Building a superpotential for a power plus a logarithm in four dimensions, one function at a time

In the continuum in four dimensions, H = −∇² + V(r) (ħ = 1, mass ½), with V(r) = √r + 0.2 ln r. Bound the lowest level E with ℓ = 0 and with ℓ = 2 by factorizing H. Errors are relative to the kinetic energy.

Bounds are rounded outwards (lower ones down, upper ones up). Errors come from the printed numbers, unless stated otherwise.

For ℓ = 0 and any φ(r), let A = d/dr − 3/(2r) + φ. On reduced radial functions H = A†A + L, where L = V + φ′ + 3φ/r − φ², so E ≥ inf L (Barta), as A†A ≥ 0. If the solution of Au = 0 has a finite norm and energy, it gives the upper bound ⟨L⟩. Maximizing inf L is a convex problem. Of 28 candidate terms, each step adds the one that does best and can be rounded and proved in interval arithmetic, with near ties going to the shorter formula. A few of the others, picked by rank, are compared with it, using unrounded and uncertified optima. The tables give each step's bounds, L at a few radii, and the time to round and prove the lower bound. Errors are measured from the middle of the node count's interval.

1. Alone, r^(1/4) leaves an error of 18%. Using a constant instead would make it 1.8 times as large, and using 1/(10 + r) instead would make it 2.5 times as large. With φ = 0.56r^(1/4), L = 1.82/r^(3/4) + 0.6864√r + 0.2 ln r ≥ 2.181, tightest at r ≈ 2.3. Here u = r^(3/2) exp(−0.448r^(5/4)).
2. Adding r e^(−0.1r) removes 94% of the error. That gain would be 99% as large with r/√(25 + r²), 4.9% with 1/(5 + r) and under 1% with 1/r. With φ = 0.21r^(1/4) + 0.218r e^(−0.1r), L = 0.6825/r^(3/4) + 0.9559√r + 0.2 ln r + 0.872e^(−0.1r) − 0.0218r e^(−0.1r) − 0.09156r^(5/4) e^(−0.1r) − 0.047524r²e^(−0.2r) ≥ 2.2674, tightest at r ≈ 1.6 and 4.0. Here u = r^(3/2) exp(−0.168r^(5/4) + 21.8e^(−0.1r) + 2.18r e^(−0.1r)).
3. Adding r e^(−0.25r²) removes 67% of the error. That gain would be 83% as large with r/(0.25 + r²), 5.9% with 1/(2 + r) and under 1% with 1/r. With φ = 0.14r^(1/4) + 0.2542r e^(−0.1r) + 0.0265r e^(−0.25r²), φ′ = 0.035/r^(3/4) + 0.02542(10 − r)e^(−0.1r) + 0.01325(2 − r²)e^(−0.25r²) and L ≥ 2.271, tightest at r ≈ 1.2 and 2.1.

A validated node count gives 2.2727913 < E < 2.2727914, with a kinetic energy near 0.499.
step | lower | error | upper | error | L(0.6) | L(1.6) | L(2.5) | L(3.8) | L(6) | time
1 | 2.181 | 18% | 2.2822 | 1.9% | 3.099 | 2.242 | 2.184 | 2.274 | 2.514 | 7 ms
2 | 2.2674 | 1.1% | 2.272886 | 0.019% | 2.3876 | 2.2675 | 2.2703 | 2.2677 | 2.2975 | 20 ms
3 | 2.271 | 0.36% | 2.272807 | 0.0031% | 2.2964 | 2.2715 | 2.2715 | 2.2730 | 2.2853 | 50 ms

Refitting without one term multiplies the final unrounded error by ∞ (r^(1/4)), 19 (r e^(−0.1r)) and 3.1 (r e^(−0.25r²)). At step 2 the dual optimum (uncertified), the lowest-energy distribution that these terms can't rule out, puts probabilities 0.56 and 0.44 at r ≈ 1.6 and 4.0. Its ⟨r⟩ ≈ 2.66 and ⟨V⟩ ≈ 1.76 compare with the true 2.66 and 1.77.

For ℓ = 2, L = V + φ′ + 7φ/r − φ².

1. Alone, r^(1/4) leaves an error of 8.5%. Using a constant instead would make it 1.8 times as large, and using 1/(20 + r) instead would make it 2.4 times as large. With φ = 0.54r^(1/4), L = 3.915/r^(3/4) + 0.7084√r + 0.2 ln r ≥ 3.07, tightest at r ≈ 4.5. Here u = r^(7/2) exp(−0.432r^(5/4)).
2. Adding r e^(−0.05r) removes 96% of the error. That gain would be 96% as large with r/(4 + r²). With φ = 0.217r^(1/4) + 0.1276r e^(−0.05r), L = 1.57325/r^(3/4) + 0.952911√r + 0.2 ln r + 1.0208e^(−0.05r) − 0.00638r e^(−0.05r) − 0.0553784r^(5/4) e^(−0.05r) − 0.01628176r²e^(−0.1r) ≥ 3.1229, tightest at r ≈ 3.8. Here u = r^(7/2) exp(−0.1736r^(5/4) + 51.04e^(−0.05r) + 2.552r e^(−0.05r)).
3. Adding r e^(−0.25r²) removes 79% of the error. That gain would be 95% as large with r/√(4 + r²). With φ = 0.216r^(1/4) + 0.12764r e^(−0.05r) − 0.0186r e^(−0.25r²), φ′ = 0.054/r^(3/4) + 0.006382(20 − r)e^(−0.05r) + 0.0093(r² − 2)e^(−0.25r²) and L ≥ 3.12456, tightest at r ≈ 2.7, 4.2 and 6.7.

A validated node count gives 3.12499565 < E < 3.12499566, with a kinetic energy near 0.644.
step | lower | error | upper | error | L(2) | L(3.4) | L(4.7) | L(6.3) | L(9) | time
1 | 3.07 | 8.5% | 3.1313 | 0.98% | 3.468 | 3.115 | 3.072 | 3.131 | 3.318 | 8 ms
2 | 3.1229 | 0.33% | 3.125024 | 0.0044% | 3.1613 | 3.1234 | 3.1238 | 3.1236 | 3.1286 | 30 ms
3 | 3.12456 | 0.068% | 3.1249994 | 0.00058% | 3.13050 | 3.12475 | 3.12463 | 3.12464 | 3.13072 | 70 ms

At step 3 the dual optimum (uncertified), the lowest-energy distribution that these terms can't rule out, puts probabilities 0.14, 0.56 and 0.30 at r ≈ 2.63, 4.36 and 6.71. Its ⟨r⟩ ≈ 4.82 and ⟨V⟩ ≈ 2.48 compare with the true 4.83 and 2.48.

These factorizations alone put the excitation energy between 0.8517 and 0.8540.